Weighted Anderson clusters for the spin-(½, 1) Heisenberg dimerized J₁–J₂ chain

Each cell n ∈ ℤ has spins aₙ and bₙ of lengths ½ and 1 (ħ = 1), and

H = Σₙ [aₙ·bₙ − 0.5 bₙ·aₙ₊₁ + 0.5 (aₙ·aₙ₊₁ + bₙ·bₙ₊₁)].

Bound the ground-state energy per cell, e, by sharing each coupling among its copies in a finite cluster, equally and then optimally.

Gaps and percentage ranges come from the printed, rounded bounds, and the ranges are rounded outwards (lower ends down, upper ends up).

If the translates of K add up to H, then e is at least K's lowest level. All bounds are verified and rounded outwards. On the consecutive sites a₁, b₁, a₂, b₂ (written a₁…b₂), equal shares give

K = (1/2) (a₁·b₁ + a₂·b₂ + a₁·a₂ + b₁·b₂) − (1/2) b₁·a₂.

For total spin 0, with a₁ + b₁ of length ½ or 3/2, the matrix is [[−15/8, −√2/2], [−√2/2, −1/8]]. The sectors of K begin at −2.125 for total spin 0 (2 multiplets), −1.625 for 1 (4), −0.625 for 2 (3) and 0.875 for 3 (1). So e ≥ −2.125.

On b₁…b₃, equal shares give

K = (1/2) (a₂·b₂ + a₃·b₃ + a₂·a₃) − (1/4) (b₁·a₂ + b₂·a₃) + (1/4) (b₁·b₂ + b₂·b₃).

The sectors of K begin at −1.524 for total spin 0 (4 multiplets), −1.89302 for 1 (9), −1.313 for 2 (8), −0.409 for 3 (4) and 0.875 for 4 (1). So e ≥ −1.894.

The lowest multiplet has ⟨a₂·b₂⟩ = −0.79 and ⟨a₃·b₃⟩ = −0.86; ⟨b₁·b₂⟩ = −1.331 and ⟨b₂·b₃⟩ = −1.318. To first order, moving part of a positive coupling to a copy with a higher mean raises the level. Optimizing and rounding gives

K = 0.85 a₂·b₂ + 0.15 a₃·b₃ − 0.95 b₁·a₂ + 0.45 b₂·a₃ + 0.5 a₂·a₃ + 0.15 b₁·b₂ + 0.35 b₂·b₃.

The sectors of K begin at −1.499 for total spin 0, −1.8754 for 1, −1.870 for 2, −0.761 for 3 and 0.875 for 4. So e ≥ −1.876. This cluster's −1.874 in the table below uses the shares before rounding.

Matrix-product states of bond dimension χ give e ≤ −1.667 (χ = 2), −1.755 (χ = 4), −1.776 (χ = 8) and −1.781 (χ = 16 to 48). For 9 of the 15 clusters tried, picked by their results, the table has the lower bound with equal shares, that level's total spin, and the bound with optimized shares. A gap is the distance to −1.781 as a fraction of |e| ≈ 1.781.

cluster | spins | states | equal shares | total spin | gap | optimized | gap | time
a₁…b₂ | 4 | 36 | −2.125 | 0 | 19% | −2.125 | 19% | 0.01 s
b₁…b₃ | 5 | 108 | −1.894 | 1 | 6.3% | −1.874 | 5.2% | 0.03 s
b₁…a₄ | 6 | 216 | −1.857 | 3/2 | 4.3% | −1.853 | 4.0% | 0.06 s
b₁…b₄ | 7 | 648 | −1.881 | ½ | 5.6% | −1.846 | 3.6% | 0.1 s
a₁…b₄ | 8 | 1296 | −1.899 | 0 | 6.6% | −1.845 | 3.6% | 0.5 s
a₁…a₅ | 9 | 2592 | −1.864 | ½ | 4.7% | −1.830 | 2.8% | 0.7 s
b₁…b₅ | 9 | 3888 | −1.841 | 1 | 3.4% | −1.816 | 2.0% | 0.9 s
b₁…a₆ | 10 | 7776 | −1.824 | 3/2 | 2.4% | −1.810 | 1.6% | 2 s
a₁…a₆ | 11 | 15552 | −1.834 | 1 | 3.0% | −1.809 | 1.6% | 6 s

So −1.809 ≤ e ≤ −1.781. The lower bound comes from the row a₁…a₆, whose shares are listed below. The cluster a₁…a₅, which cuts b₀·a₁, a₀·a₁, b₀·b₁ on the left and a₅·b₅, a₅·a₆, b₄·b₅ on the right, leaves an optimized gap of 0.049, which is 1.4 times the 0.035 of b₁…b₅, which cuts a₁·b₁, a₁·a₂, b₀·b₁ on the left and b₅·a₆, a₅·a₆, b₅·b₆ on the right. On a₁…a₅ optimizing gains 0.034. With the rest kept equal, reweighting aₙ·bₙ alone recovers 39% of the unrounded gain; bₙ·aₙ₊₁ alone, 6%; aₙ·aₙ₊₁ and bₙ·bₙ₊₁ alone, 29% (separate gains need not add up).

On a₁…a₆, the rounded shares below, listed from left to right, prove e ≥ −1.809. At the optimum, some state of the lowest level gives all copies of a term one mean. The means are uncertified.

term | copies' means at equal shares | new shares | common mean at the optimum | trial state
aₙ·bₙ | −0.92, −0.81, −0.81, −0.80, −0.84 | 0.02, 0.2, 0.36, 0.31, 0.11 | −0.836 | −0.834
bₙ·aₙ₊₁ | 0.47, 0.45, 0.46, 0.46, 0.45 | −0.03, −0.12, −0.16, −0.08, −0.11 | 0.452 | 0.447
aₙ·aₙ₊₁ | −0.29, −0.28, −0.28, −0.27, −0.31 | 0.04, 0.14, 0.17, 0.13, 0.02 | −0.278 | −0.269
bₙ·bₙ₊₁ | −1.34, −1.15, −1.17, −1.32 | 0.08, 0.15, 0.17, 0.1 | −1.215 | −1.179

The classical energy is −1.375, so fluctuations deepen it by 29.5 to 31.6%. Linear spin-wave theory gives −1.7343, above [−1.809, −1.781].

With coupling J on aₙ·aₙ₊₁ and bₙ·bₙ₊₁, the cluster b₁…b₃ has these rounded best shares. The upper bounds use χ ≤ 16.

J | equal-share bound | shares of aₙ·bₙ | bₙ·aₙ₊₁ | bₙ·bₙ₊₁ | e ≥ | e ≤
0.25 | −1.498 | 0.85, 0.15 | −0.65, 0.15 | 0.05, 0.2 | −1.490 | −1.436
0.75 | −2.329 | 0.75, 0.25 | −1.2, 0.7 | 0.3, 0.45 | −2.302 | −2.155
1 | −2.795 | 0.7, 0.3 | −1.4, 0.9 | 0.5, 0.5 | −2.768 | −2.548
1.5 | −3.785 | 0.75, 0.25 | −1, 0.5 | 0.75, 0.75 | −3.770 | −3.370